Casimir bounds for Mn₁₂ as a 12-site fragment of the simple cubic lattice

All 12 sites are Mn³⁺ (s = 2). H = Σ J Sᵢ·Sⱼ over 15 bonds (model values, cm⁻¹):
J = 10 on 1–2, 1–7, 2–3, 2–8, 3–4, 3–9, 4–5, 4–10, 5–11, 6–9, 7–8, 8–9, 9–10, 9–12, 10–11
Bound E₀, the lowest of its 2.4×10⁸ energies, by splitting H into solvable pieces.

Bounds, including those in the coupled state's steps, are rounded outwards (lower ones down, upper ones up). Gaps, the slack and its shares come from the printed numbers.

If H is a sum of pieces, E₀ is at least the sum of their lowest eigenvalues. S(A) sums the spins on the sites A, so S(A)² = Σ s(s+1) + 2Σ Sᵢ·Sⱼ. Two such spins of sizes a and b, coupled to c (written a ⊗ b → c), have S(A)·S(B) = [c(c+1) − a(a+1) − b(b+1)]/2. Images are under the 4 symmetries generated by (1 5)(2 4)(7 11)(8 10) and (6 12).

Minimizing each bond, E₀ ≥ −15×10×2×(2 + 1) = −900. That would need S₉·S(3,6,8,10,12) = −5×6 = −30, below its minimum −22.

A star is a site with some of its neighbours. A linear program shares the couplings among stars:
  10 S₉·S(3,6,8,10,12) ≥ −10×2×(10 + 1) = −220
  10 S₂·S(1,3,8) ≥ −10×2×(6 + 1) = −140; likewise S₄·S(3,5,10)
  10 S₇·S(1,8) ≥ −10×2×(4 + 1) = −100; likewise S₁₁·S(5,10)
So E₀ ≥ −220 − 2×140 − 2×100 = −700. Bicliques such as S(1,8)·S(2,7) gain nothing.

Any state's mean energy bounds E₀ from above. A collinear state with 2, 4, 7, 9, 11 down satisfies every bond and gives −15×40 = −600. In a coupled state Sᵢ acts as gᵢS(A) (projection theorem), with g = 1 at first. Joining A to B adds the energy K times the product S(A)·S(B), where K = Σ J gᵢgⱼ over the bonds between them:
  Align S(1,3,6,8,12) to 10: g = 1/5.
  Align S(2,7) to 4: g = 1/2.
  Align S(4,11) to 4: g = 1/2.
  S(1,3,6,8,12) with S(2,7), 10 ⊗ 4 → 6: product (42 − 110 − 20)/2 = −44, K = 5×10×(1/5)×(1/2) = 5, energy −220; g scales by (110 − 44)/42 = 11/7 and −4/7.
  S(1,2,3,6,7,8,12) with S₁₀, 6 ⊗ 2 → 8: product (72 − 42 − 6)/2 = 12, K = 0, energy 0; g scales by (42 + 12)/72 = 3/4 and 1/4.
  S(1,2,3,6,7,8,10,12) with S₉, 8 ⊗ 2 → 6: product (42 − 72 − 6)/2 = −18, K = 4×10×(33/140) + 10×(1/4) = 167/14, energy −1503/7; g scales by (72 − 18)/42 = 9/7 and −2/7.
  S(1,2,3,6…10,12) with S₅, 6 ⊗ 2 → 8: product (72 − 42 − 6)/2 = 12, K = 0, energy 0; g scales by (42 + 12)/72 = 3/4 and 1/4.
  S(1,2,3,5…10,12) with S(4,11), 8 ⊗ 4 → 4: product (20 − 72 − 20)/2 = −36, K = 10×(891/3920)×(1/2) + 2×10×(1/4)×(1/2) + 2×10×(27/112)×(1/2) = 4741/784, energy < −217.698.
So E₀ ≤ −220 − 1503/7 − 217.698 < −652.41, with S = 4.

method | certified E₀ | relative gap to −678.90
15 bonds | ≥ −900.00 | 33%
+ 50 stars | ≥ −700.00 | 3.1%
+ 4 bicliques | ≥ −700.00 | 3.1%
+ mixtures of S(A)², S(B)², S(A)·S(B) on pairs, ≤ 6 connected sites, stars or bicliques (0.8 s) | ≥ −700.00 | 3.1%
SDP, ⟨O†O⟩ ≥ 0 for O linear in the spins (32 moments, <0.1 s) | ≥ −900.01 | 33%
SDP, O quadratic (891 moments, 0.7 s) | ≥ −680.26 | 0.20%
collinear | ≤ −600.00 | 12%
coupled | ≤ −652.41 | 3.9%
matrix-product state (80 multiplets kept, S = 4, 2 s) | ≤ −678.90 | 0

Uncertified ⟨Sᵢ·Sⱼ⟩, averaged over images, in the matrix-product state (coupled state in brackets): −4.63 (−4.45) on 1–2, −4.97 (−4.45) on 1–7, −4.43 (−4.25) on 2–3, −4.53 (−4.37) on 2–8, −4.25 (−4.24) on 3–9, −4.45 (−4.24) on 6–9, −4.70 (−4.37) on 7–8, −4.11 (−4.37) on 8–9. The last split's slack, −678.9 + 700 = 21.1, divides among its pieces by how far their means in that state (from unrounded correlations) exceed their minima:
piece | mean | minimum | share with images
10 S₂·S(1,3,8) | −135.96 | −140 | 38%
10 S₇·S(1,8) | −96.63 | −100 | 32%
10 S₉·S(3,6,8,10,12) | −213.7 | −220 | 30%